Lower bounds from smaller clusters, for charges (−2, +1, +3, −1, −1) of masses (5, 2, 1, 1, 1)

Five point charges move in continuous three-dimensional space, with H = Σ pᵢ²/2mᵢ + Σᵢ<ⱼ qᵢqⱼ/rᵢⱼ and ħ = 1. Particles 1 to 5 have charges −2, +1, +3, −1, −1 and masses 5, 2, 1, 1, 1. E is the bottom of the spectrum, at zero total momentum, with identical particles symmetric in space. Labels such as 12 name groups of particles. Bound E by splitting H.

Bounds are rounded outwards (lower ones down, upper ones up). Gaps, and percentages of them, come from the printed numbers.

If H is split into pieces, E is at least the sum of their ground energies. An attraction −g/r with kinetic energy νk²/2, where the momentum k is conjugate to the separation, has the ground energy −g²/(2ν). An isolated pair has ν = 1/mᵢ + 1/mⱼ:
attracting pairs | g | ν | energy alone
12 | 2 | 0.7 | −20/7
13 | 6 | 1.2 | −15
24, 25 | 1 | 1.5 | −1/3
34, 35 | 3 | 2 | −2.25

Drop the repulsions (14, 15, 23, 45) and divide each particle's kinetic energy equally among its attractions. Rounded down, the pairs get ν₁₂ = 4/15; ν₁₃ = 13/30; ν₂₄ = ν₂₅ = 2/3; ν₃₄ = ν₃₅ = 5/6, so E ≥ −½[4/(4/15) + 36/(13/30) + 2 × 1/(2/3) + 2 × 9/(5/6)] ≥ −61.339. Better, particle 1 gives all to 13; 2 gives all to 12; 3 gives all to 13; 4 gives 0.25 to 24 and 0.75 to 34; 5 gives 0.25 to 25 and 0.75 to 35. Then ν₁₂ = 0.5; ν₁₃ = 1.2; ν₂₄ = ν₂₅ = 0.25; ν₃₄ = ν₃₅ = 0.75, and E ≥ −½[4/0.5 + 36/1.2 + 2 × 1/0.25 + 2 × 9/0.75] = −35.000.

At zero total momentum p₁ can be eliminated, and any combination Σcₙpₙ with cⱼ − cᵢ = 1 (and c₁ = 0) is conjugate to the separation of i and j. A semidefinite program picks
k₁₂ = p₂ + 0.078p₃ + 0.252p₄ + 0.252p₅, ν₁₂ = 0.561
k₁₃ = 0.171p₂ + p₃ + 0.304p₄ + 0.304p₅, ν₁₃ = 1.136
k₂₄ = −0.318p₂ + 0.026p₃ + 0.682p₄ − 0.018p₅, ν₂₄ = 0.43
k₂₅ = −0.318p₂ + 0.026p₃ − 0.018p₄ + 0.682p₅, ν₂₅ = 0.43
k₃₄ = 0.085p₂ − 0.156p₃ + 0.844p₄ + 0.034p₅, ν₃₄ = 1.201
k₃₅ = 0.085p₂ − 0.156p₃ + 0.034p₄ + 0.844p₅, ν₃₅ = 1.201
To three decimals, Σνk² is 0.699p₂² + 1.198p₃² + 1.198p₄² + 1.198p₅² + 0.398p₂·p₃ + 0.399p₂·p₄ + 0.399p₂·p₅ + 0.399p₃·p₄ + 0.399p₃·p₅ + 0.398p₄·p₅, and twice the kinetic energy is 0.7p₂² + 1.2p₃² + 1.2p₄² + 1.2p₅² + 0.4p₂·p₃ + 0.4p₂·p₄ + 0.4p₂·p₅ + 0.4p₃·p₄ + 0.4p₃·p₅ + 0.4p₄·p₅. Unrounded, the latter minus the former is positive semidefinite. So E ≥ −½[4/0.561 + 36/1.136 + 2 × 1/0.43 + 2 × 9/1.201] ≥ −29.230.

A triple can also keep part of a repulsion. Each takes a positive part of the kinetic form, which fixes its three ν (rounded here, with their shares of the isolated values; the rest of each is spent in triples that lack that pair). Its energy is at least inf (hφ)/φ for its Hamiltonian h and any φ > 0 (Barta). Here log φ is a polynomial of 255 terms in compactified distances, and Bernstein expansions verify the infimum. With optimized shares:
123: potential −2/r₁₂ − 2.1/r₁₃ + 2.01/r₂₃, with ν₁₂ = 0.4540 (65%), ν₁₃ = 0.4146 (35%), ν₂₃ = 0.4376 (29%). Its pair 13 alone would have −5.318, and the triple is above −5.3585.
245: potential −0.43/r₂₄ − 0.43/r₂₅ + 0.49/r₄₅, with ν₂₄ = 0.3899 (26%), ν₂₅ = 0.3899 (26%), ν₄₅ = 0.0658 (3.3%). Its pair 24 alone would have −0.2371, and the triple is above −0.2403.
134 (and likewise 135): potential −1.95/r₁₃ − 2.07/r₃₄ + 2/r₁₄, with ν₁₃ = 0.3922 (33%), ν₃₄ = 0.7048 (35%), ν₁₄ = 0.1692 (14%). Its pair 13 alone would have −4.848, and the triple is above −4.9225.
345: potential −0.45/r₃₄ − 0.45/r₃₅ + 0.51/r₄₅, with ν₃₄ = 0.3352 (17%), ν₃₅ = 0.3352 (17%), ν₄₅ = 0.1126 (5.6%). Its pair 34 alone would have −0.3021, and the triple is above −0.3038.
234 (and likewise 235): potential −0.57/r₂₄ − 0.48/r₃₄ + 0.495/r₂₃, with ν₂₄ = 0.6623 (44%), ν₃₄ = 0.5229 (26%), ν₂₃ = 0.0159 (1.1%). Its pair 24 alone would have −0.2453, and the triple is above −0.2858.
No attraction goes to 124 or 125. So E ≥ −5.3585 − 0.2403 − 2 × 4.9225 − 0.3038 − 2 × 0.2858 ≥ −16.320.

From above, 300 correlated Gaussians give E ≤ −15.788, in ball arithmetic. Relative to that energy:
pieces | E ≥ | gap | seconds
pairs, equal shares | −61.339 | 289% | –
pairs, tuned shares | −35.000 | 122% | –
pairs, mixed momenta | −29.230 | 85% | 0.03
triples | −16.320 | 3.4% | 95
Thus −16.320 ≤ E ≤ −15.788, from the row for triples. Triples close 96% of the gap that pairs leave.

The rest is uncertified. The triples' own trial energies add up to −16.189, so up to about 25% of their gap comes from bounding them, and the rest from the splitting. With the repulsions dropped, the best triples would give about −28.6. In the Gaussian state the repulsion is 2.45 (14, 15), 1.15 (23) and 0.357 (45), or 29% of the pairs' gap of 13.442. Each triple's mean in that state exceeds its bound. The last column is the loss, relative to |E|, of the best splitting without that triple and its copies.
triple | mean | excess, over all copies | loss without it
123 | −5.2499 | 0.1086 | 18%
245 | −0.1609 | 0.0794 | 0.98%
134 (×2) | −4.8381 | 0.1688 | 31%
345 | −0.2194 | 0.0844 | 0.92%
234 (×2) | −0.2411 | 0.0894 | 3.3%

The relaxations' optimal ⟨1/r⟩, beside the Gaussian state's:
pairs | coupling | pairs' optimum | triples' optimum | Gaussians
12 | −2 | 3.57 | 0.63 | 0.386
13 | −6 | 5.28 | 4.9 | 5.00
14, 15 | +2 | dropped | 0.74 | 0.613
23 | +3 | dropped | 0.45 | 0.383
24, 25 | −1 | 2.33 | 0.71 | 0.529
34, 35 | −3 | 2.50 | 0.82 | 0.622
45 | +1 | dropped | 0.28 | 0.357